The order of the low levels of two electrons on six charges 1/2 (regular octahedron, R = 3 bohr)

Two electrons move in the continuum around fixed point charges: X(1) and X(2) are the poles of a regular octahedron with every edge R, and X(3), X(4), X(5) and X(6) go round its equator, where R = 3. In atomic units Ĥ = h₁ + h₂ + 1/r₁₂, with h = −∇²/2 − (1/2)/r_X(1) − (1/2)/r_X(2) − (1/2)/r_X(3) − (1/2)/r_X(4) − (1/2)/r_X(5) − (1/2)/r_X(6). Energies omit the Coulomb energy among the centres, 12·(1/4)/3 + 3·(1/4)/4.243 ≈ 1.177. The point group is Oh, with X(1) at (0, 2.12, 0) and the others placed by symmetry. Levels are numbered 1¹A₁g, 2¹A₁g, … in each sector. How much of their order can be proved?

Bounds are rounded outwards (lower ones down, upper ones up). Gaps come from the printed numbers.

The states of h below −0.212 are counted by the eigenvalues above 1 of its Birman–Schwinger kernel. Expanding that in 1710 Sturmians, with a bound on the rest, shows that eigenvalue number 30 is at most 0.932, so there are only 29: 3×a₁g + 4×t₁u + 2×eg + 2×t₂g + t₂u + a₂u. Gaussian orbitals |i⟩ approximate those, and a₁g + eg + t₂g more allow for correlation. Bounds on their residuals prove h ≥ Σ eᵢ|i⟩⟨i| − 0.212(1 − P), where P projects on all 35. These are the main ones used below, with their radius about the centre of charge and their e:

orbital | √⟨r²⟩ | e
1a₁g | 2.21 | −1.0615
1t₁u | 2.92 | −0.7584
1eg | 3.73 | −0.5186
2a₁g | 4.61 | −0.5061
1t₂g | 4.4 | −0.4449

Without repulsion a configuration has its bare energy, the sum of its e. A state with an electron outside P is only known to lie above −1.0615 − 0.212 = −1.2735, a ceiling on every bound from these orbitals. Bazley's projection restores part of the repulsion: by Cauchy–Schwarz, 1/r₁₂ is at least the operator that is (Q r₁₂ Q)⁻¹ on a set Q of configurations and 0 elsewhere, so that replacement lowers every level. Here Q holds all 1225 products, and the true Ĥ in the same space gives upper bounds (55 s). Each gap is relative to the level's distance below the one-electron ion at −1.061.

level | leading configuration (uncertified) | its bare energy | lower | upper | gap
1¹A₁g | (1a₁g)² 91% | −1.0615 − 1.0615 = −2.1230 | −1.750 | −1.739 | 1.6%
1³T₁u | 1a₁g 1t₁u 96% | −1.0615 − 0.7584 = −1.8199 | −1.549 | −1.543 | 1.2%
1¹T₁u | 1a₁g 1t₁u 85% | −1.0615 − 0.7584 = −1.8199 | −1.462 | −1.445 | 4.4%
1³A₁g | 1a₁g 2a₁g 90% | −1.0615 − 0.5061 = −1.5676 | −1.355 | −1.351 | 1.4%
1¹Eg | 1a₁g 1eg 70% | −1.0615 − 0.5186 = −1.5801 | −1.346 | −1.340 | 2.2%
1³Eg | 1a₁g 1eg 89% | −1.0615 − 0.5186 = −1.5801 | −1.330 | −1.321 | 3.5%
2¹A₁g | 1a₁g 2a₁g 73% | −1.0615 − 0.5061 = −1.5676 | −1.328 | −1.319 | 3.5%
1¹T₂g | 1a₁g 1t₂g 65% | −1.0615 − 0.4449 = −1.5064 | −1.305 | −1.300 | 2.1%
1³T₂g | 1a₁g 1t₂g 85% | −1.0615 − 0.4449 = −1.5064 | −1.287 | −1.282 | 2.3%

The same calculation puts every other level at −1.274 or above, so exactly 2·1 + 1·2 + 3·3 + 1·6 + 2·9 = 37 states lie lower, counting each level's spin and spatial degeneracy. The proved order is 1¹A₁g < 1³T₁u < 1¹T₁u < 1³A₁g < 1¹Eg < {1³Eg, 2¹A₁g} < 1¹T₂g < 1³T₂g, with overlapping enclosures in braces.

Separate Temple–Lehmann bounds with correlated Gaussians narrow 1¹A₁g to [−1.7422630, −1.7422365], 1³T₁u to [−1.5443258, −1.5442892] and 1¹T₁u to [−1.451006, −1.450889].

Where one configuration makes up at least half of both a triplet and a singlet of the same symmetry, the best of these enclosures test Hund's rule. The means are those of the pure configuration in each spin:

configuration | levels | ⟨r₁₂⟩ | ⟨1/r₁₂⟩ | singlet − triplet | lower level
1a₁g 1t₁u | 1³T₁u, 1¹T₁u | 3.87, 2.92 | 0.293, 0.443 | [0.0932832, 0.0934368] | triplet
1a₁g 2a₁g | 1³A₁g, 2¹A₁g | 4.82, 4.66 | 0.239, 0.302 | [0.023, 0.036] | triplet
1a₁g 1eg | 1³Eg, 1¹Eg | 4.08, 3.98 | 0.283, 0.329 | [−0.025, −0.010] | singlet
1a₁g 1t₂g | 1³T₂g, 1¹T₂g | 4.63, 4.57 | 0.251, 0.275 | [−0.023, −0.013] | singlet